Bottom of the lowest band, from local energies, in a face-centred cubic lattice with space group Fm3̄m

A particle in the infinite continuum has H = −∇² + V, where

V = −1.5 C₁ + 2 C₂
C₁ = cos 3x cos y cos z + cyclic
C₂ = cos 2x cos 2y cos 2z

Lengths are in units of a/2π and energies of (2πħ/a)²/2m, for a cube of side a. Reciprocal vectors G = (h, j, l) have integer entries that are all even or all odd, and |G|² = h² + j² + l². Bound the least energy E₀, which is measured from V's mean. “+ cyclic” adds the two images, under x → y → z → x, of all the terms before it in its sum.

Bounds are rounded outwards (lower ones down, upper ones up). Percentages come from the printed numbers.

Term by term V ≥ −(1.5×3 + 2×1) = −6.5, and subdividing the cell proves V ≥ v = −2.51. To improve on E₀ ≥ −2.51, write H = (∇ + ∇S)†·(∇ + ∇S) + ε, with S real and periodic. Here ε = V + ∇²S − |∇S|² is the local energy of exp(−S). The first term is nonnegative and annihilates exp(−S), so min ε ≤ E₀ ≤ max ε (Barta).

Build S from C₁ and C₂. Each symmetrized wave C below has −∇²C = tC, so its coefficient in ∇Cᵢ·∇Cⱼ is that in CᵢCⱼ times (tᵢ + tⱼ − t)/2.

wave | t | size at most
C₁ | 11 | 3
C₂ | 12 | 1
C₃ = cos x cos y cos z | 3 | 1
C₄ = cos 2x + cos 2y + cos 2z | 4 | 3
C₅ = cos(2x + 2y) + cos(2x − 2y) + cyclic | 8 | 6
C₆ = cos 4x + cos 4y + cos 4z | 16 | 3
C₇ = cos 3x cos 3y cos z + cyclic | 19 | 3
C₈ = cos 4x cos 2y + cos 4x cos 2z + cyclic | 20 | 6
C₉ = cos 4x cos 2y cos 2z + cyclic | 24 | 3
C₁₀ = cos 5x cos y cos z + cyclic | 27 | 3
C₁₁ = cos(4x + 4y) + cos(4x − 4y) + cyclic | 32 | 6
C₁₂ = cos 5x cos 3y cos z + cos 5x cos y cos 3z + cyclic | 35 | 6
C₁₃ = cos 6x + cos 6y + cos 6z | 36 | 3
C₁₄ = cos 4x cos 4y cos 2z + cyclic | 36 | 3
C₁₅ = cos 6x cos 2y + cos 6x cos 2z + cyclic | 40 | 6
C₁₆ = cos 5x cos 3y cos 3z + cyclic | 43 | 3
C₁₇ = cos 6x cos 2y cos 2z + cyclic | 44 | 3
C₁₈ = cos 4x cos 4y cos 4z | 48 | 1

C₁² = 3/8 + (1/4) C₄ + (3/16) C₅ + (3/4) C₂ + (1/4) C₈ + (1/2) C₉ + (1/8) C₁₁ + (1/8) C₁₃ + (1/4) C₁₄ + (1/8) C₁₅ + (1/8) C₁₇, so |∇C₁|² = 33/8 + (9/4) C₄ + (21/16) C₅ + (15/4) C₂ + (1/4) C₈ − (1/2) C₉ − (5/8) C₁₁ − (7/8) C₁₃ − (7/4) C₁₄ − (9/8) C₁₅ − (11/8) C₁₇
C₁C₂ = (3/8) C₃ + (1/4) C₁ + (1/8) C₇ + (1/8) C₁₀ + (1/8) C₁₂ + (1/8) C₁₆, so ∇C₁·∇C₂ = (15/4) C₃ + (3/2) C₁ + (1/4) C₇ − (1/4) C₁₀ − (3/4) C₁₂ − (5/4) C₁₆
C₂² = 1/8 + (1/8) C₆ + (1/16) C₁₁ + (1/8) C₁₈, so |∇C₂|² = 3/2 + (1/2) C₆ − (1/4) C₁₁ − (3/2) C₁₈

For S = s₁C₁ + s₂C₂, ε has mean −4.125 s₁² − 1.5 s₂², and its terms include C₁ times −1.5 − 11 s₁ − 3 s₁s₂ and C₂ times 2 − 12 s₂ − 3.75 s₁².

The coefficients −3/22 and 1/6 would make ∇²S cancel V. Tuned for a term-by-term estimate, S = −0.13 C₁ + 0.16 C₂ gives
ε = −0.1081125 − 0.0076 C₁ + 0.016625 C₂ + 0.156 C₃ − 0.038025 C₄ − 0.02218125 C₅ − 0.0128 C₆ + 0.0104 C₇ − 0.004225 C₈ + 0.00845 C₉ − 0.0104 C₁₀ + 0.0169625 C₁₁ − 0.0312 C₁₂ + 0.0147875 C₁₃ + 0.029575 C₁₄ + 0.0190125 C₁₅ − 0.052 C₁₆ + 0.0232375 C₁₇ + 0.0384 C₁₈.
The waves add up to at most 1.3944 in size, so E₀ ≥ −1.503.

Tuned for the true minimum, S = −0.12 C₁ + 0.14 C₂ gives
ε = −0.0888 − 0.1296 C₁ + 0.266 C₂ + 0.126 C₃ − 0.0324 C₄ − 0.0189 C₅ − 0.0098 C₆ + 0.0084 C₇ − 0.0036 C₈ + 0.0072 C₉ − 0.0084 C₁₀ + 0.0139 C₁₁ − 0.0252 C₁₂ + 0.0126 C₁₃ + 0.0252 C₁₄ + 0.0162 C₁₅ − 0.042 C₁₆ + 0.0198 C₁₇ + 0.0294 C₁₈.
At (0, 0, π/2), ε ≈ −0.334, and subdivision proves −0.390 ≤ ε ≤ 0.87 everywhere.

Since min ε is concave in S, it can be maximized numerically, and then proved by subdivision. The listed waves join S in order of their terms' sizes in the last ε above. The shortfall is measured from the upper end of −0.11086 ≤ E₀ ≤ −0.11085, which Ritz's method and a Schur complement give in 847 fully symmetric functions (the ground state is positive, so it has that symmetry).

waves in S | rounded coefficients of C₁, C₂ | E₀ ≥ | relative shortfall | time
C₁ and C₂ | −0.12, 0.14 | −0.363 | 227% | 0.6 s
+ C₃, C₁₂ | −0.13, 0.14 | −0.288 | 160% | 0.5 s
+ C₄, C₅, C₁₆ | −0.13, 0.16 | −0.209 | 89% | 0.6 s
+ C₁₁, C₁₃, C₁₄, C₁₅, C₁₇ | −0.13, 0.16 | −0.163 | 47% | 0.7 s
+ C₆, C₇, C₈, C₉, C₁₀, C₁₈ | −0.13, 0.16 | −0.1208 | 9.0% | 0.9 s

Second-order perturbation theory gives −1.5²×(3/8)/11 − 2²×(1/8)/12 ≈ −0.1184, which is provably too low, by about 6.8% of |E₀|.

Scale V by λ, and compare the first row's bound and relative shortfall with those of the Schur complement on the 6 functions of least t, which lowers λV among the rest to a floor proved afresh for each λ. Barta's bounds use the unrounded coefficients.

λ | E₀ at most | floor of λV | rounded coefficients in S | Barta | Schur
0.25 | −0.00725684 | −0.626 | −0.033, 0.040 | −0.02834 (291%) | −0.00725702 (0.0025%)
1 | −0.11085 | −2.51 | −0.12, 0.14 | −0.363 (227%) | −0.11098 (0.12%)
4 | −1.519 | −10.1 | −0.35, 0.41 | −3.30 (117%) | −1.598 (5.2%)
16 | −17.3 | −40.1 | −0.93, 0.99 | −21.4 (24%) | −33.9 (96%)

Barta's bound is the higher only at λ = 16.